Ising asymmetric ladder, with J₁, J₂, J₃, J₄, J₅ and h

Each cell of an infinite asymmetric ladder has spins a and b, each ±1. A prime marks a spin of the previous cell, and a double prime one of the cell before that. The energy is the sum over cells of w = J₁ab + J₂aa′ + J₃bb′ + J₄ab′ + J₅aa″ − h(a + b). Bound the least energy per cell, E₀, over all sequences, for (J₁, J₂, J₃, J₄, J₅, h) = (1, −2, 2, 1, 2, 1), (2, 2, 1, 2, 2, 5) and (−5, 2, 2, −4, 4, 3).

Write a cell (a, b) as U = ++, X = +−, Y = −+ or D = −−. A sequence is a walk v → v′ on 16 states, the last two cells, and w(x) is the cost of appending x. For any function u, u(v′) − u(v) telescopes, so E₀ ≥ min [w + u(v′) − u(v)] over all steps. Any cycle's mean cost is an upper bound, and the best u reaches the minimum mean cycle.

For (1, −2, 2, 1, 2, 1), no step is cheaper than appending U to YX, so E₀ ≥ 1 − 2 − 2 − 1 − 2 − 2 = −8. Howard's policy iteration chooses one step p from each state, at first the cheapest. It keeps the best cycle, reroutes the states that miss it, and solves u(v) = w − (cycle mean) + u(v′) along p. The next round takes the steps of least w + u(v′). The table gives each round's p, after rerouting, and its u.

v | w(U) | w(X) | w(Y) | w(D) | p₁ | u₁ | p₂ | u₂ | p₃ | u₃ | p₄ | u₄
UU | 2 | −2 | 0 | 0 | X | 1 | D | 4 | X | 2 | X | 2
UX | −4 | 0 | −2 | 6 | U | 0 | Y | 0 | Y | 0 | Y | 0
UY | 6 | 2 | −4 | −4 | Y | −4 | D | −2 | D | −2 | D | −2
UD | 0 | 4 | −6 | 2 | Y | −6 | Y | 0 | Y | 0 | Y | −2
XU | 2 | −2 | 0 | 0 | X | 1 | D | 4 | X | 2 | X | 2
XX | −4 | 0 | −2 | 6 | U | 0 | Y | 0 | Y | 0 | Y | 0
XY | 6 | 2 | −4 | −4 | Y | −4 | D | −2 | D | −2 | D | −2
XD | 0 | 4 | −6 | 2 | Y | −6 | Y | 0 | Y | 0 | Y | −2
YU | −2 | −6 | 4 | 4 | X | −3 | X | −2 | X | −2 | X | −2
YX | −8 | −4 | 2 | 10 | U | −4 | X | 0 | X | 0 | U | −2
YY | 2 | −2 | 0 | 0 | X | −3 | X | 2 | X | 2 | X | 0
YD | −4 | 0 | −2 | 6 | U | −4 | U | −2 | U | −2 | U | −2
DU | −2 | −6 | 4 | 4 | X | −3 | X | −2 | X | −2 | X | −2
DX | −8 | −4 | 2 | 10 | U | −4 | U | 0 | U | −2 | U | −2
DY | 2 | −2 | 0 | 0 | X | −3 | X | 2 | X | 2 | X | 0
DD | −4 | 0 | −2 | 6 | U | −4 | U | −2 | U | −2 | U | −2

Gaps are relative to the full range of the energy per cell, from the minimum to the maximum mean cycle, 11.
Round 1: repeating (UX) gives E₀ ≤ −3. A worst step, UU → UD, gives E₀ ≥ −6 − 1 = −7, a gap of 36%.
Round 2: repeating (YDUX) gives E₀ ≤ −4. A worst step, UU → UX, gives E₀ ≥ −2 − 4 = −6, a gap of 18%.
Round 3: repeating (YDUX) gives E₀ ≤ −4. The worst step, YX → XU, gives E₀ ≥ −8 + 2 = −6, a gap of 18%.
Round 4: repeating (YDUX) gives E₀ ≤ −4. Take u = u₄. Then no excess Δ = w + u(v′) − u(v) + 4 is negative:

v | u | Δ(U) | Δ(X) | Δ(Y) | Δ(D)
UU | 2 | 6 | 0 | 0 | 0
UX | 0 | 2 | 4 | 0 | 8
UY | −2 | 10 | 6 | 2 | 0
UD | −2 | 4 | 8 | 0 | 6
XU | 2 | 6 | 0 | 0 | 0
XX | 0 | 2 | 4 | 0 | 8
XY | −2 | 10 | 6 | 2 | 0
XD | −2 | 4 | 8 | 0 | 6
YU | −2 | 6 | 0 | 8 | 8
YX | −2 | 0 | 2 | 6 | 14
YY | 0 | 4 | 0 | 4 | 2
YD | −2 | 0 | 4 | 4 | 10
DU | −2 | 6 | 0 | 8 | 8
DX | −2 | 0 | 2 | 6 | 14
DY | 0 | 4 | 0 | 4 | 2
DD | −2 | 0 | 4 | 4 | 10

Δ vanishes along YD → DU → UX → XY → YD, which repeats (UXYD), so E₀ = −J₃ − J₅ = −4. The only other such cycle, (UDYX), shares no state with it, so there is no residual entropy. Now vary h ≥ 0 alone. As E₀ is concave, certificates at the crossings and limits (not shown) prove the whole table.

a ground state | E₀ | range
(UXYD) | −4 | 0 ≤ h ≤ 2
(UX) | −2 − h | 2 ≤ h ≤ 6
(U) | 4 − 2h | h ≥ 6

For (2, 2, 1, 2, 2, 5), no step is cheaper than appending U to YD, so E₀ ≥ 2 − 2 − 1 − 2 − 2 − 10 = −15.

v | w(U) | w(X) | w(Y) | w(D) | p₁ | u₁ | p₂ | u₂ | p₃ | u₃
UU | −1 | 3 | −7 | 5 | Y | 0 | Y | −2/3 | Y | −1/2
UX | −7 | 1 | −5 | 11 | U | −4/3 | U | −4/3 | U | −1
UY | −5 | −1 | −3 | 9 | U | 4/3 | X | 0 | Y | 0
UD | −11 | −3 | −1 | 15 | U | −14/3 | U | −4 | U | −7/2
XU | −1 | 3 | −7 | 5 | Y | 0 | Y | −2/3 | Y | −1/2
XX | −7 | 1 | −5 | 11 | U | −4/3 | U | −4/3 | U | −1
XY | −5 | −1 | −3 | 9 | U | 4/3 | X | 0 | Y | 0
XD | −11 | −3 | −1 | 15 | U | −14/3 | U | −4 | U | −7/2
YU | −5 | −1 | −3 | 9 | U | 2/3 | U | 2/3 | U | 1
YX | −11 | −3 | −1 | 15 | U | −16/3 | U | −16/3 | U | −5
YY | −9 | −5 | 1 | 13 | U | −8/3 | X | −4 | X | −7/2
YD | −15 | −7 | 3 | 19 | U | −26/3 | U | −8 | U | −15/2
DU | −5 | −1 | −3 | 9 | U | 2/3 | U | 2/3 | U | 1
DX | −11 | −3 | −1 | 15 | U | −16/3 | U | −16/3 | U | −5
DY | −9 | −5 | 1 | 13 | U | −8/3 | X | −4 | X | −7/2
DD | −15 | −7 | 3 | 19 | U | −26/3 | U | −8 | U | −15/2

Gaps are relative to the full range, 51/2.
Round 1: repeating (YUU) gives E₀ ≤ −17/3. A worst step, UY → YX, gives E₀ ≥ −1 − 16/3 − 4/3 = −23/3, a gap of 7.8%.
Round 2: repeating (XUY) gives E₀ ≤ −19/3. A worst step, UY → YY, gives E₀ ≥ −3 − 4 = −7, a gap of 2.6%.
Round 3: repeating (YXUY) gives E₀ ≤ −13/2. Take u = u₃. Then no excess Δ = w + u(v′) − u(v) + 13/2 is negative:

v | u | Δ(U) | Δ(X) | Δ(Y) | Δ(D)
UU | −1/2 | 11/2 | 9 | 0 | 17/2
UX | −1 | 0 | 15/2 | 5/2 | 15
UY | 0 | 5/2 | 1/2 | 0 | 8
UD | −7/2 | 0 | 2 | 11/2 | 35/2
XU | −1/2 | 11/2 | 9 | 0 | 17/2
XX | −1 | 0 | 15/2 | 5/2 | 15
XY | 0 | 5/2 | 1/2 | 0 | 8
XD | −7/2 | 0 | 2 | 11/2 | 35/2
YU | 1 | 0 | 7/2 | 5/2 | 11
YX | −5 | 0 | 15/2 | 21/2 | 23
YY | −7/2 | 2 | 0 | 15/2 | 31/2
YD | −15/2 | 0 | 2 | 27/2 | 51/2
DU | 1 | 0 | 7/2 | 5/2 | 11
DX | −5 | 0 | 15/2 | 21/2 | 23
DY | −7/2 | 2 | 0 | 15/2 | 31/2
DD | −15/2 | 0 | 2 | 27/2 | 51/2

Δ vanishes along YX → XU → UY → YY → YX, which repeats (UYYX), so E₀ = (−J₁ − J₄ − 2J₅ − h)/2 = −13/2. No other cycle ties. A cheapest fault, …(UYYX) UYX (UYYX)…, pays 1/2 on UY → YX. Now vary J₃ alone.

a ground state | E₀ | range
(UUYY) | J₃ − 7 | J₃ ≤ 1/2
(UYYX) | −13/2 | 1/2 ≤ J₃ ≤ 3/2
(UYX) | (−18 − J₃)/3 | 3/2 ≤ J₃ ≤ 9/2
(UXYXUD) | −3 − J₃ | J₃ ≥ 9/2

For (−5, 2, 2, −4, 4, 3), no step is cheaper than appending U to YY, so E₀ ≥ −5 − 2 + 2 − 4 − 4 − 6 = −19.

v | w(U) | w(X) | w(Y) | w(D) | p₁ | u₁ | p₂ | u₂ | p₃ | u₃
UU | −7 | 5 | 5 | −3 | U | 0 | D | 0 | D | 0
UX | −3 | 17 | −7 | −7 | Y | −12 | Y | −3 | D | −4
UY | −11 | 1 | 9 | 1 | U | −12 | U | −6 | U | −6
UD | −7 | 13 | −3 | −3 | U | −8 | Y | −7 | Y | −7
XU | −7 | 5 | 5 | −3 | U | 0 | D | 0 | D | 0
XX | −3 | 17 | −7 | −7 | Y | −12 | Y | −3 | D | −4
XY | −11 | 1 | 9 | 1 | U | −12 | U | −6 | U | −6
XD | −7 | 13 | −3 | −3 | U | −8 | Y | −7 | Y | −7
YU | −15 | −3 | 13 | 5 | U | −8 | U | −5 | U | −5
YX | −11 | 9 | 1 | 1 | U | −4 | U | −1 | U | −1
YY | −19 | −7 | 17 | 9 | U | −20 | U | −14 | U | −14
YD | −15 | 5 | 5 | 5 | U | −16 | U | −10 | U | −10
DU | −15 | −3 | 13 | 5 | U | −8 | U | −5 | U | −5
DX | −11 | 9 | 1 | 1 | U | −4 | U | −1 | U | −1
DY | −19 | −7 | 17 | 9 | U | −20 | U | −14 | U | −14
DD | −15 | 5 | 5 | 5 | U | −16 | U | −10 | U | −10

Gaps are relative to the full range, 27.
Round 1: repeating (U) gives E₀ ≤ −7. A worst step, UD → DY, gives E₀ ≥ −3 − 20 + 8 = −15, a gap of 30%.
Round 2: repeating (DYUU) gives E₀ ≤ −10. A worst step, UX → XD, gives E₀ ≥ −7 − 7 + 3 = −11, a gap of 3.7%.
Round 3: repeating (DYUU) gives E₀ ≤ −10. Take u = u₃. Then no excess Δ = w + u(v′) − u(v) + 10 is negative:

v | u | Δ(U) | Δ(X) | Δ(Y) | Δ(D)
UU | 0 | 3 | 11 | 9 | 0
UX | −4 | 11 | 27 | 1 | 0
UY | −6 | 0 | 16 | 11 | 7
UD | −7 | 5 | 29 | 0 | 4
XU | 0 | 3 | 11 | 9 | 0
XX | −4 | 11 | 27 | 1 | 0
XY | −6 | 0 | 16 | 11 | 7
XD | −7 | 5 | 29 | 0 | 4
YU | −5 | 0 | 8 | 22 | 13
YX | −1 | 0 | 16 | 6 | 5
YY | −14 | 0 | 16 | 27 | 23
YD | −10 | 0 | 24 | 11 | 15
DU | −5 | 0 | 8 | 22 | 13
DX | −1 | 0 | 16 | 6 | 5
DY | −14 | 0 | 16 | 27 | 23
DD | −10 | 0 | 24 | 11 | 15

Δ vanishes along DY → YU → UU → UD → DY, which repeats (UUDY), so E₀ = (J₁ + J₄ − 2J₅ − h)/2 = −10. No other cycle ties. A cheapest fault, …(UUDY) UUUDY (UUDY)…, pays 3 on UU → UU. Now vary J₄ alone.

a ground state | E₀ | range
(UXDY) | J₄ − 4 | J₄ ≤ −8
(UUDY) | (J₄ − 16)/2 | −8 ≤ J₄ ≤ −2
(UUD) | (−29 − J₄)/3 | −2 ≤ J₄ ≤ 7
(UD) | −5 − J₄ | J₄ ≥ 7